Moment hierarchy for the transverse-field Ising ferromagnet on an eight-coordinated tetragonal net, J = (−1, −0.3, −1), h = 5

Spins 1/2 with Pauli matrices X, Y, Z sit on an infinite eight-coordinated tetragonal net. Its 3D cell has four sites (A1 to A4), and A3(0,−1,0) is A3 shifted by (0,−1,0) cells. Each cell's 16 bonds form three symmetry classes:
class 1, J₁ = −1: A1–A3(0,−1,0), A1–A3(0,−1,−1), A2–A4(1,0,0), A2–A4(1,0,−1) (making chains)
class 2, J₂ = −0.3: A1–A1(0,0,1), A2–A2(0,0,1), A3–A3(0,0,1), A4–A4(0,0,1) (making chains)
class 3, J₃ = −1: A1–A2, A1–A2(0,0,1), A1–A4, A1–A4(0,0,1), A2–A3, A2–A3(0,0,−1), A3–A4, A3–A4(0,0,1) (making one-dimensional strands)
H = Σ J ZᵢZⱼ − h Σ Xᵢ counts each bond once, with h = 5. Bound the ground-state energy per site, e.

Bounds and proved ranges are rounded outwards (lower ends down, upper ends up), and a tiny safety margin can shift even round values. Gaps and percentages come from the printed numbers.

Let z₁, z₂, z₃ be the means of ⟨ZZ⟩ over each class and x that of ⟨X⟩ over the sites. Then e = −z₁ − 0.3 z₂ − 2z₃ − 5x. A site's X term anticommutes with its half of its bonds, of norm 3.3. Their squares add, so e ≥ −√(5² + 3.3²) ≥ −5.9909.

Any state bounds e from above. These repeat a unit along the given cell vectors, perhaps with commuting or disjoint gates on top, so that interval arithmetic can evaluate them on the infinite lattice.
optimized unit | repeated by | e ≤
four unentangled spins | (1,0,0) (0,1,0) (0,0,1) | −5.1939
four spins with 16 commuting gates exp(−iθSᶻSᶻ), one a bond, in local axes | (1,0,0) (0,1,0) (0,0,1) | −5.2429
one 16-site cluster | (1,0,0) (0,1,2) (0,1,−2) | −5.2222
one 16-site cluster joined by four 4-site gates | (1,0,0) (0,1,2) (0,1,−2) | −5.2383

The matrix ⟨P†Q⟩ over any list of operators is positive semidefinite in every state. A ground state averaged over symmetries keeps its energy, so entries can be equated under translations and 16 point operations, and many vanish or coincide by spin symmetries and time reversal. Optimizing over the remaining entries, or moments, is a semidefinite program, whose dual certificate is verified in interval arithmetic. The list is centred on A1, with 1 included, and reach is the sum of an operator's sites' distances from the centre, in bonds. For example, with A1, A3(0,−1,0), A1(0,0,1), A2 as sites 0 to 3, the matrix's real part includes
P \ Q | Z₀ | Z₁ | Z₂ | Z₃ | iY₀
Z₀ | 1 | z₁ | z₂ | z₃ | x
Z₁ | z₁ | 1 | z₁ | ⟨Z₁Z₃⟩ | 0
Z₂ | z₂ | z₁ | 1 | ⟨Z₂Z₃⟩ | 0
Z₃ | z₃ | ⟨Z₁Z₃⟩ | ⟨Z₂Z₃⟩ | 1 | 0
iY₀ | x | 0 | 0 | 0 | 1

rung | operators added (how many) | moments | e ≥ | relative gap to −5.2429 | uncertified z₁, z₂, z₃, x | seconds
1 | X, Y, Z to reach 1 (27); H's own bond strings to reach 1 (8) | 46 | −5.4001 | 3.0% | 0.41, 0.38, 0.41, 0.81 | <0.1
2 | X, Y, Z to reach 2 (96); H's own bond strings to reach 3 (55) | 392 | −5.3084 | 1.2% | 0.40, 0.37, 0.40, 0.80 | 0.2
3 | other Pauli strings on bonds to reach 2 (136) | 1250 | −5.2820 | 0.75% | 0.37, 0.34, 0.37, 0.82 | 1
4 | X, Y, Z to reach 4 (513); H's own bond strings to reach 5 (173) | 4445 | −5.2636 | 0.39% | 0.37, 0.35, 0.37, 0.81 | 48

Starting from rung 3's −5.2820, each group of operators is either dropped or extended by one shell, and the extensions' gains were used to choose rung 4:
operators | e ≥ if dropped | next reach (how many) | moments | e ≥ if extended
X, Y, Z | −5.3596 | 3 (246) | 2068 | −5.2678
H's own bond strings | −5.2821 | 4 (83) | 1481 | −5.2820
other Pauli strings on bonds | −5.3084 | not run | – | –
Dropping X, Y, Z costs most, 0.0776 or 198% of that rung's gap. Of the extensions that were run, that of X, Y, Z gains most, 0.0142 or 36% of that rung's gap.

Rung 4 raises the −5.9909 found by hand to −5.2636, with a separate certificate that isn't printed. So −5.2636 ≤ e ≤ −5.2429, which is 0.0490 to 0.0697 below the unentangled state's −5.1939. Quantum Monte Carlo on 768 sites at temperature 1/10 gives an uncertified −5.2498 ± 0.0016. Minimizing and maximizing a mean under rung 3 and e ≤ −5.2429 bounds it too.
symmetry-averaged mean | rung 4, uncertified | best trial state | proved range
z₁ | 0.370 | 0.379 | 0.176 to 0.535
z₂ | 0.349 | 0.360 | 0.142 to 0.521
z₃ | 0.374 | 0.379 | not run
x | 0.808 | 0.799 | 0.699 to 0.925
ZZ on A1–A3 (2 steps) | 0.346 | not run | 0.119 to 0.530
ZZ on A1–A3(0,0,1) (2 steps) | 0.332 | not run | 0.113 to 0.518
ZZ on A1–A3(0,0,2) (3 steps) | 0.315 | not run | 0.046 to 0.528
ZZ on A1–A2(0,0,−2) (3 steps) | 0.311 | not run | not run
ZZ on A1–A3(−1,−1,0) (4 steps) | 0.313 | not run | not run

At other values of h, rung 3 and a state with commuting gates, its repeating unit and angles chosen afresh for each row, give these bounds, beside the rung's uncertified means:
h | e ≥ | e ≤ | relative gap | z₁ | z₂ | z₃ | x | ZZ on A1–A3
2 | −3.6061 | −3.6041 | 0.055% | 0.91 | 0.91 | 0.91 | 0.31 | 0.91
3 | −3.9960 | −3.9877 | 0.21% | 0.78 | 0.78 | 0.78 | 0.47 | 0.78
4 | −4.5528 | −4.5314 | 0.47% | 0.60 | 0.59 | 0.60 | 0.64 | 0.59
6 | −6.1695 | −6.1366 | 0.54% | 0.16 | 0.12 | 0.16 | 0.94 | 0.12
7 | −7.1307 | −7.1164 | 0.20% | 0.10 | 0.06 | 0.10 | 0.97 | 0.06
9 | −9.0947 | −9.0896 | 0.056% | 0.06 | 0.04 | 0.07 | 0.99 | 0.03